Where the heavier nuclei go in HeH₅⁶⁺ as a piece of the simple cubic lattice

Sites 1–6 are fixed at (0,0,1), (0,1,1), (0,2,0), (0,2,1), (1,2,1) and (2,2,1), in units of 1.4. Arrangement I has He on 1; II has He on 2; III has He on 3; IV has He on 4. The other sites hold protons. An electron in ℝ³ has H = −½Δ − Σ Zᵢ/rᵢ in atomic units, Zᵢ being the 6 charges and rᵢ its distances to them. How do I, II, III and IV rank by the ground energy E, and by E + U with the nuclear repulsion U?

Bounds are rounded outwards (lower ones down, upper ones up). Differences and the percentage come from the printed bounds.

First, each one's point group, its repulsion, and the upper bound from an atomic orbital exp(−Zᵢrᵢ) on the best site:
I (C₁): U = 6/1.4 + 3/√3.92 + 3/2.8 + 6/√9.8 + 2/√15.68 is in [9.294077, 9.294078]. Site 1 feels the potential 1/1.4 + 1/2.8 + 2/3.13 + 1/3.96 ≈ 1.96, and gives E ≤ −3.95.
II (C₁): U = 7/1.4 + 5/√3.92 + 2/2.8 + 5/√9.8 + 1/√15.68 is in [10.089396, 10.089397]. Site 2 feels the potential 2/1.4 + 2/1.98 + 1/3.13 ≈ 2.76, and gives E ≤ −4.73.
III (Cs): U = 6/1.4 + 5/√3.92 + 2/2.8 + 6/√9.8 + 1/√15.68 is in [9.694549, 9.694550]. Site 3 feels the potential 1/1.4 + 2/1.98 + 2/3.13 ≈ 2.36, and gives E ≤ −4.35.
IV (Cs): U = 8/1.4 + 3/√3.92 + 4/2.8 + 4/√9.8 + 1/√15.68 is in [10.188377, 10.188378]. Site 4 feels the potential 3/1.4 + 2/2.8 ≈ 2.86, and gives E ≤ −4.82.

By Lieb's monotonicity theorem, E can't fall if none of the 15 distances shrinks. No matching of equal nuclei does that for any two of I, II, III and IV.

Write E = −k²/2. Relative to −½Δ + k²/2, each k/rᵢ has the eigenvalue 1/n on the nth shell of Sturmians (hydrogen orbitals with exponent k) about its site. Raising these to 1/(N+1) past shell N can only strengthen the attraction, and dropping them only weaken it, so finite matrices enclose E (Birman–Schwinger). The table has these enclosures, and how many of the 6 pairs they order.
N | I | II | III | IV | by E | by E+U | time
2 | [−6.75, −2.64] | [−6.78, −3.08] | [−6.76, −2.96] | [−6.80, −3.24] | 0 | 0 | 0.1 s
4 | [−4.78, −3.66] | [−5.16, −4.29] | [−4.96, −4.01] | [−5.28, −4.36] | 0 | 0 | 0.2 s
6 | [−4.33, −4.00] | [−4.92, −4.65] | [−4.67, −4.40] | [−5.05, −4.77] | 4 | 0 | 0.5 s
8 | [−4.23, −4.08] | [−4.87, −4.75] | [−4.61, −4.49] | [−4.99, −4.87] | 5 | 2 | 2.4 s

N = 8 leaves open II/IV in E, and I/III, I/IV, II/IV, III/IV in E + U. The ground state is invariant under its point group, and the same shells give a floor ρ under the second invariant level. So an invariant Gaussian trial function with variance σ² has Temple's E ≥ ⟨H⟩ − σ²/(ρ − ⟨H⟩).
I: 678 functions (34 s) give E ≤ ⟨H⟩ ≤ −4.164548 and σ² ≤ 0.000106; with ρ = −3.8, E(I) ≥ −4.164548 − 0.000106/0.364548 ≥ −4.16484.
II: 678 functions (38 s) give E ≤ ⟨H⟩ ≤ −4.823787 and σ² ≤ 0.000120; with ρ = −3.75, E(II) ≥ −4.823787 − 0.000120/1.073787 ≥ −4.82390.
III: 390 functions (24 s) give E ≤ ⟨H⟩ ≤ −4.5614757 and σ² ≤ 8.02×10⁻⁵; with ρ = −3.7, E(III) ≥ −4.5614757 − 8.02×10⁻⁵/0.8614757 ≥ −4.561569.
IV: 390 functions (24 s) give E ≤ ⟨H⟩ ≤ −4.9480361 and σ² ≤ 0.000135; with ρ = −3.45, E(IV) ≥ −4.9480361 − 0.000135/1.4980361 ≥ −4.948127.

With the best bounds above, the differences in E are II − IV in [0.12413, 0.12434], III − II in [0.26221, 0.26243] and I − III in [0.39663, 0.39703]. So IV < II < III < I. The widest enclosure is 0.037% of the least difference between IV and I, 0.7831961. The differences in E + U are III − I in [0.00345, 0.00384], IV − III in [0.10717, 0.10737] and II − IV in [0.02515, 0.02536]. So I < III < IV < II. IV beats II although its nuclei repel more.